Proving the ground-state spin of a square-planar d⁷ complex as the hopping varies

The cluster has seven orbitals and 11 electrons, with model parameters in eV:
- ion A: orbitals xz, yz, xy, z² and x²−y² at ε = −13, with x²−y² raised by 1.5; U = 3, J = 0.5
- ligand L: orbitals z² and x²−y² at ε = 0; no interaction
Each atom has Σ εᵢnᵢ + U Σ nᵢ↑nᵢ↓, plus Kanamori's (U − 5J/2)nᵢnⱼ − 2J Sᵢ·Sⱼ + J(c†ᵢ↑c†ᵢ↓cⱼ↓cⱼ↑ + h.c.) for each pair of its orbitals. The hopping −t Σσ (c†ᵢσ cⱼσ + h.c.) has t = 1.2 for A(z²)–L(z²); t = 2.04 for A(x²−y²)–L(x²−y²). Ligand orbitals are named after the d orbitals whose symmetry they share.

Let H(λ) be this Hamiltonian with every hopping multiplied by λ. E(S) is the finite model's lowest energy with 11 electrons and total spin S. Which spin is lowest at each point of 0.2 ≤ λ ≤ 0.6?

Lower bounds are rounded down, intervals where the spin is proved are rounded inwards, and those that contain a crossing outwards. Percentages come from the printed intervals.

Values on a grid prove nothing in between, but each E is a minimum of functions linear in λ, and so is concave. It therefore lies above the chord through any two lower bounds, between their points, and below the straight line ⟨H(λ)⟩ of any one trial state, whose slope is that state's hopping energy per unit λ. The lower bounds below come from verified Cholesky factorizations (the numbers of multiplets are 112 for S = 1/2 and 35 for S = 3/2; 0.05 s in all), and the lines from the lowest state at each point, rounded upwards.

λ | E(1/2) ≥ | line above E(1/2) | E(3/2) ≥ | line above E(3/2)
0.2 | −51.0550 | −50.4559 − 2.9948λ | −51.1183 | −50.8923 − 1.1295λ
0.2335 | −51.1586 | −50.4159 − 3.1802λ | −51.1587 | −50.8596 − 1.2806λ
0.24 | −51.1793 | −50.4083 − 3.2123λ | −51.1671 | −50.853 − 1.3085λ
0.6 | −52.5417 | −50.0338 − 4.1797λ | −51.8426 | −50.4693 − 2.2885λ

The lines above E(1/2) from λ = 0.24 and 0.6 meet at λ ≈ 0.38712, at a height of −51.6518. The rival chord, under E(3/2), is at −51.4432 there and clears both ends too, so S = 1/2 on that whole interval. Between λ = 0.2 and 0.2335, the chord under E(1/2) minus the line −50.8923 − 1.1295λ above E(3/2) goes from 0.0632 to −0.00256175, which gives S = 3/2 from 0.2 up to 0.232. The points were chosen one at a time, each near the middle of a long stretch that was still open. Using every interval's chords and the lines from its two ends, they decide this much:

point added | proved | share of the range left open
0.2 and 0.6 | S = 3/2 on (0.2, 0.224); S = 1/2 on (0.254, 0.6) | 7.5%
0.24 | S = 3/2 on (0.2, 0.23318); S = 1/2 on (0.23391, 0.6) | 0.18%
0.2335 | S = 3/2 on (0.2, 0.23351); S = 1/2 on (0.23362, 0.6) | 0.028%

The quartet and the doublet cross somewhere in 0.23351 ≤ λ ≤ 0.23362. At λ = 0.2335 their lines' slopes are −1.2806 and −3.1802, so raising λ favours the doublet.